The lowest π level of charges 3 and −2 at R = 0.95, by local energies

In atomic units and in the 3D continuum, one electron has h = −∇²/2 − 3/r₁ + 2/r₂, with the two centres fixed 0.95 apart. Bound its lowest energy E with angular momentum 1 about the axis.

Final and intermediate bounds are rounded outwards (lower ones down, upper ones up), with their coefficients and those of P rounded in the safe direction. Gaps come from the printed bounds.

1. One centre. Dropping 2/r₂ leaves an atom, whose lowest level here has n = 2: E ≥ −3²/8 = −1.125.

2. Separation. Put ξ = (r₁ + r₂)/0.95, η = (r₂ − r₁)/0.95, x = (1 − η)/2 and ψ = ρe^(iφ)·(ξ + c)^σ·e^(βη − pξ)P(x), with σ = 0.95/(2p) − 2. Then hψ/ψ + 2p²/0.95² = (GP/P − f)/(2r₁r₂), where y = 1/(ξ + c),
f = σ[2pc + σ + 3 − 2(p(c² − 1) + c(σ + 1))y + (σ − 1)(c² − 1)y²] and GP = x(1 − x)(4(p² − β²)P + 4βP′ − P″) + (1 − 2x)((4β − 4.75)P − 2P′).
By Barta's inequality, P > 0 and GP ≥ P·max f prove that h, at angular momentum 1, is at least −2p²/R², with R the distance between the centres. P comes from the power series, and a polynomial is nonnegative on [0, 1] if its coefficients' running sums are. Here ρ and φ are cylindrical coordinates.
At p = 0.32, σ = 0.95/0.64 − 2 ≈ −0.51562, and c = 0.7 gives f ≤ −1.512 + 0.182y − 0.398y² ≤ −1.491 for 0 < y ≤ 1/1.7.
With β = 0.875, P = 1 has GP + 1.491P = 0.241 − 0.1529x + 2.6529x², with running sums 0.241, 0.0881, 2.741.
So E ≥ −2·0.32²/0.95² = −2048/9025 ≥ −0.226926.
At p = 0.288, σ = 0.95/0.576 − 2 ≈ −0.35069, and c = 0.6 gives f ≤ −1.0502 + 0.1440y − 0.3031y² ≤ −1.0330 for 0 < y ≤ 1/1.6.
With β = 0.625, P = 1 − 0.61x has GP + 1.0330P = 0.003 + 0.046646x + 0.76146564x² − 0.75074164x³, with running sums 0.003, 0.049646, 0.81111164, 0.06037.
So E ≥ −2·0.288²/0.95² ≥ −0.183810.
At p = 0.2834, σ = 0.95/0.5668 − 2 ≈ −0.32392, and c = 0.58 gives f ≤ −0.97333 + 0.13220y − 0.28458y² ≤ −0.95797 for 0 < y ≤ 1/1.58.
With β = 0.45, P = 1 − 0.997x + 0.269x² has GP + 0.95797P = 0.00197 + 0.00071615x + 0.01085323672x² − 0.00004200416x³ + 0.13147045744x⁴, with running sums 0.00197, 0.00268615, 0.01353938672, 0.01349738256, 0.14496784.
So E ≥ −2·0.2834²/0.95² ≥ −0.177985.
At p = 0.2826, σ = 0.95/0.5652 − 2 ≈ −0.31918, and c = 0.58 gives f ≤ −0.96029 + 0.13236y − 0.27941y² ≤ −0.94461 for 0 < y ≤ 1/1.58.
With β = 0.55, P = 1 − 0.8027x + 0.0868x² + 0.0323x³ has GP + 0.94461P = 0.00001 + 0.000557593x + 0.000534758192x² + 0.01134260308x³ + 0.00008491832x⁴ + 0.028764731408x⁵, with running sums 0.00001, 0.000567593, 0.001102351192, 0.012444954272, 0.012529872592, 0.041294604.
So E ≥ −2·0.2826²/0.95² ≥ −0.176982.

3. A trial state. Take ρe^(iφ)·e^(−0.325ξ)Y with Y = 1 + 1.16η + 0.5η². The volume element is (ξ² − η²)dξ dη. So for charges Z₁ and Z₂ and a decay rate w in ξ, ⟨h⟩ = 2⟨w²(ξ² − 1) + (1 − η²)Y′²/Y² − R(Z₁ + Z₂)ξ − R(Z₁ − Z₂)η⟩/(R²⟨ξ² − η²⟩), with separate averages over ξ and η. The prefactor is harmonic, so it only changes the weights. The weight (ξ² − 1)e^(−0.65ξ) on ξ > 1 gives ⟨ξ⟩ = 2149/429 and ⟨ξ²⟩ = 177497/5577. Also
Y² = 1 + 2.32η + 2.3456η² + 1.16η³ + 0.25η⁴ and (1 − η²)Y′² = 1.3456 + 2.32η − 0.3456η² − 2.32η³ − η⁴.
The weight (1 − η²)Y² has mean about 0.993699 on |η| < 1, and gives ⟨η⟩ ≈ 0.3780008, ⟨η²⟩ ≈ 0.2770498 and ⟨(1 − η²)Y′²/Y²⟩ ≈ 0.7988775. So
⟨h⟩ ≈ 2(0.325²·30.82661 + 0.7988775 − 0.95·5.009324 − 4.75·0.3780008)/(0.95²(31.82661 − 0.2770498)), and ⟨h⟩ ≤ −0.175561.

Result: −0.176982 ≤ E ≤ −0.175561. Relative to the trial state's total binding, 0.175561, the gaps are 541% (one centre), 29.3% (P of degree 0), 4.7% (P of degree 1), 1.4% (P of degree 2) and 0.81% (P of degree 3). Numerical separation gives −0.176524 (uncertified), 0.000458 above the lower bound and 0.000963 below the upper. At p = 0.2826, the best functions of ξ and η would have max f ≈ −0.947741 and min GP/P ≈ −0.941447 (uncertified), where the proof has −0.94461 for both.
With the centres' own energy −6/0.95, the total lies between −6.492772 and −6.491350, at least 5.36635 below the separated limit −9/8.

Second case. One electron has h = −∇²/2 − 3/r₁ + 2/r₂, with the two centres fixed 1.9 apart.

1. One centre. As in the last case.

2. Separation. Put ξ = (r₁ + r₂)/1.9, η = (r₂ − r₁)/1.9, x = (1 − η)/2 and ψ = ρe^(iφ)·(ξ + c)^σ·e^(βη − pξ)P(x), with σ = 1.9/(2p) − 2. Then hψ/ψ + 2p²/1.9² = (GP/P − f)/(2r₁r₂), where y = 1/(ξ + c),
f = σ[2pc + σ + 3 − 2(p(c² − 1) + c(σ + 1))y + (σ − 1)(c² − 1)y²] and GP = x(1 − x)(4(p² − β²)P + 4βP′ − P″) + (1 − 2x)((4β − 9.5)P − 2P′).
At p = 0.92, σ = 1.9/1.84 − 2 ≈ −0.96739, and c = 1 gives f ≤ −3.746 + 0.064y ≤ −3.714 for 0 < y ≤ 1/2.
With β = 1.5, P = 1 has GP + 3.714P = 0.214 + 1.3856x + 5.6144x², with running sums 0.214, 1.5996, 7.214.
So E ≥ −2·0.92²/1.9² = −4232/9025 ≥ −0.468920.
At p = 0.83, σ = 1.9/1.66 − 2 ≈ −0.85542, and c = 0.95 gives f ≤ −3.183 + 0.097y − 0.154y² ≤ −3.167 for 0 < y ≤ 1/1.95.
With β = 1.2, P = 1 − 0.77x has GP + 3.167P = 0.007 + 0.80001x + 1.775788x² − 2.313388x³, with running sums 0.007, 0.80701, 2.582798, 0.26941.
So E ≥ −2·0.83²/1.9² ≥ −0.381663.
At p = 0.805, σ = 1.9/1.61 − 2 ≈ −0.81988, and c = 0.94 gives f ≤ −3.0282 + 0.1240y − 0.1736y² ≤ −3.0060 for 0 < y ≤ 1/1.94.
With β = 1.4, P = 1 − 0.45x − 0.23x² has GP + 3.0060P = 0.006 + 0.0144x + 1.949075x² − 0.372538x³ − 1.207017x⁴, with running sums 0.006, 0.0204, 1.969475, 1.596937, 0.38992.
So E ≥ −2·0.805²/1.9² ≥ −0.359017.
At p = 0.791, σ = 1.9/1.582 − 2 ≈ −0.79899, and c = 0.93 gives f ≤ −2.9341 + 0.1280y − 0.1941y² ≤ −2.9129 for 0 < y ≤ 1/1.93.
With β = 1.2, P = 1 − 0.894x − 0.021x² + 0.14x³ has GP + 2.9129P = 0.0009 − 0.0008086x + 0.002809844x² + 1.446404052x³ − 1.224421436x⁴ + 0.45601864x⁵, with running sums 0.0009, 0.0000914, 0.002901244, 1.449305296, 0.22488386, 0.6809025.
So E ≥ −2·0.791²/1.9² ≥ −0.346638.
At p = 0.785, σ = 1.9/1.57 − 2 ≈ −0.78981, and c = 0.93 gives f ≤ −2.89882 + 0.14126y − 0.19097y² ≤ −2.87269 for 0 < y ≤ 1/1.93.
With β = 1.2, P = 1 − 0.9137x − 0.0444x² + 0.1095x³ + 0.0246x⁴ has GP + 2.87269P = 0.00009 + 0.000353147x − 0.000294566x² + 0.000159125x³ + 0.061552284x⁴ + 0.03867399x⁵ + 0.08105946x⁶, with running sums 0.00009, 0.000443147, 0.000148581, 0.000307706, 0.06185999, 0.10053398, 0.18159344.
So E ≥ −2·0.785²/1.9² ≥ −0.341399.

3. A trial state. Take ρe^(iφ)·e^(−0.99ξ)Y with Y = 1 + 2.3η + 1.7η². The weight (ξ² − 1)e^(−1.98ξ) on ξ > 1 gives ⟨ξ⟩ = 10717/4917 and ⟨ξ²⟩ ≈ 5.403194. Also
Y² = 1 + 4.6η + 8.69η² + 7.82η³ + 2.89η⁴ and (1 − η²)Y′² = 5.29 + 15.64η + 6.27η² − 15.64η³ − 11.56η⁴.
The weight (1 − η²)Y² has mean 209/105 on |η| < 1, and gives ⟨η⟩ = 253/475, ⟨η²⟩ = 5683/15675 and ⟨(1 − η²)Y′²/Y²⟩ = 9718/5225. So
⟨h⟩ ≈ 2(0.99²·4.403194 + 1.859904 − 1.9·2.179581 − 9.5·0.5326316)/(1.9²(5.403194 − 0.3625518)), and ⟨h⟩ ≤ −0.332557.

Result: −0.341399 ≤ E ≤ −0.332557. Relative to the trial state's total binding, 0.332557, the gaps are 238% (one centre), 41.0% (P of degree 0), 14.8% (P of degree 1), 8.0% (P of degree 2), 4.2% (P of degree 3) and 2.7% (P of degree 4). Numerical separation gives −0.340897 (uncertified). At p = 0.785, the best functions of ξ and η would have max f ≈ −2.873994 and min GP/P ≈ −2.869554 (uncertified), where the proof has −2.87269 for both.
With the centres' own energy −6/1.9, the total lies between −3.499294 and −3.490451, at least 2.365451 below the separated limit −9/8.